Rydberg blockade on a 36-site patch of the square lattice, at detuning Δ = 2

36 atoms sit on a square grid of spacing 1 (dots are empty):
  .  .  1  2  3  .  .
  4  5  6  7  8  9 10
 11 12 13 14 15 16 17
  . 18 19 20 21 22  .
  . 23 24 25 26 27  .
  . 28 29 30 31 32  .
 33 34  .  .  . 35 36
A radius of 1.2 blockades 55 pairs. No such pair may be doubly excited. In units of half the Rabi frequency, H = −Σ σˣᵢ − Δk on the allowed configurations, where k counts excited atoms and Δ = 2. Bound the lowest energy E₀.

Bounds, including those on Hψ/ψ, ⟨k⟩ and the cliques' levels, are rounded outwards (lower ones down, upper ones up). Widths come from the printed bounds.

Keeping the blockade only inside the cliques {1,6}, {2,3}, {4,5}, {7}, {8,15}, {9,10}, {11}, {12,18}, {13,19}, {14,20}, {16,17}, {21,22}, {23,24}, {25,26}, {27,32}, {28,29}, {30,31}, {33,34}, {35,36} enlarges the space, which can only lower the energy. Each clique is then a superatom whose drive grows as √size, with lowest level −(2 + √(4 + 4×2))/2 > −2.733 and −(2 + √(4 + 4×1))/2 > −2.415, so E₀ ≥ −17×2.733 − 2×2.415 = −51.291. Keeping it inside the larger parts {1…18} and {19…36}, with 3922 and 4084 states, certified diagonalization gives E₀ ≥ −24.162 − 22.383 = −46.545.

Off-diagonal elements are ≤ 0, so E₀ ≥ min Hψ/ψ for any ψ > 0 (Barta). The N(k) configurations with k excitations leave at most F(k) atoms free to be excited. Take ψ = 1.42ᵏ. Then Hψ/ψ (last column) is lowest for an excited set that leaves the most free:
k | N | F | −k/1.42 − 2k − 1.42F ≥
0 | 1 | 36 | −51.12
1 | 36 | 34 | −50.99
2 | 575 | 32 | −50.85
3 | 5398 | 29 | −49.3
4 | 33,270 | 27 | −49.16
5 | 142,471 | 25 | −49.03
6 | 437,706 | 23 | −48.89
7 | 982,780 | 21 | −48.75
8 | 1,628,939 | 19 | −48.62
9 | 2,001,874 | 17 | −48.48
10 | 1,825,483 | 15 | −48.35
11 | 1,233,897 | 13 | −48.21
12 | 617,744 | 11 | −48.08
13 | 229,449 | 9 | −47.94
14 | 63,601 | 8 | −49.22
15 | 13,308 | 6 | −49.09
16 | 2137 | 4 | −48.95
17 | 264 | 3 | −50.24
18 | 23 | 1 | −50.1
19 | 1 | 0 | −51.39
So this ψ gives E₀ ≥ −51.39. From above, ψ = 3.6ᵏ weights the rows by N×12.96ᵏ, mostly k = 14 (2.9%), k = 15 (7.8%), k = 16 (16.3%), k = 17 (26.0%), k = 18 (29.4%) and k = 19 (16.6%). The unrounded weights give ⟨k⟩ ≥ 17.177, so E₀ ≤ −(2 + 2/3.6)⟨k⟩ ≤ −43.89.

Now let ψ be any function of k. Barta gives E₀ ≥ −49 if every ratio r(k) = ψ(k+1)/ψ(k) has F(k)r(k) ≤ 49 − 2k − k/r(k−1). Rounding each down:
  r(0) = 49/36 → 1.361
  r(1) = (49 − 2 − 1/1.361)/34 → 1.36
  r(2) = (49 − 4 − 2/1.36)/32 → 1.36
  r(3) = (49 − 6 − 3/1.36)/29 → 1.406
  then 1.413, 1.418, 1.424, 1.432, 1.442, 1.456, 1.475, 1.503, 1.546, 1.621, 1.545, 1.548, 1.666, 1.598, 1.735
and finally 49 − 38 − 19/1.735 ≈ 0.049 ≥ 0. This is a tridiagonal eigenproblem with squared off-diagonals (k+1)F(k) = 36, 68, 96, 116, 135, 150, 161, 168, 171, 170, 165, 156, 143, 126, 120, 96, 68, 54, 19. Rayleigh's upper bound replaces F(k) by its mean (k+1)N(k+1)/N(k), giving 36, 63.9, 84.5, 98.6, 107, 111, 110, 106, 99.5, 91.2, 81.8, 72.1, 62.8, 54.3, 47.1, 41.1, 35.7, 28.2, 15.7.

Barta's and Rayleigh's bounds, each optimized separately, with parameters counted after symmetry and widths relative to the 5.92 that driving provably gains below −38:
  ψ(k), from the two tridiagonal eigenvalues (19 parameters): [−49.00, −43.92], 86%
The larger parts do better from below, and narrow that to [−46.545, −43.92], 44%.

Elsewhere ψ(k) gives [−8.05, −7.48] at Δ = −4, [−24.76, −19.69] at Δ = 0 and [−380.97, −380.78] at Δ = 20. For large Δ the ends approach −19Δ − 19/Δ and −19Δ − 15.7/Δ.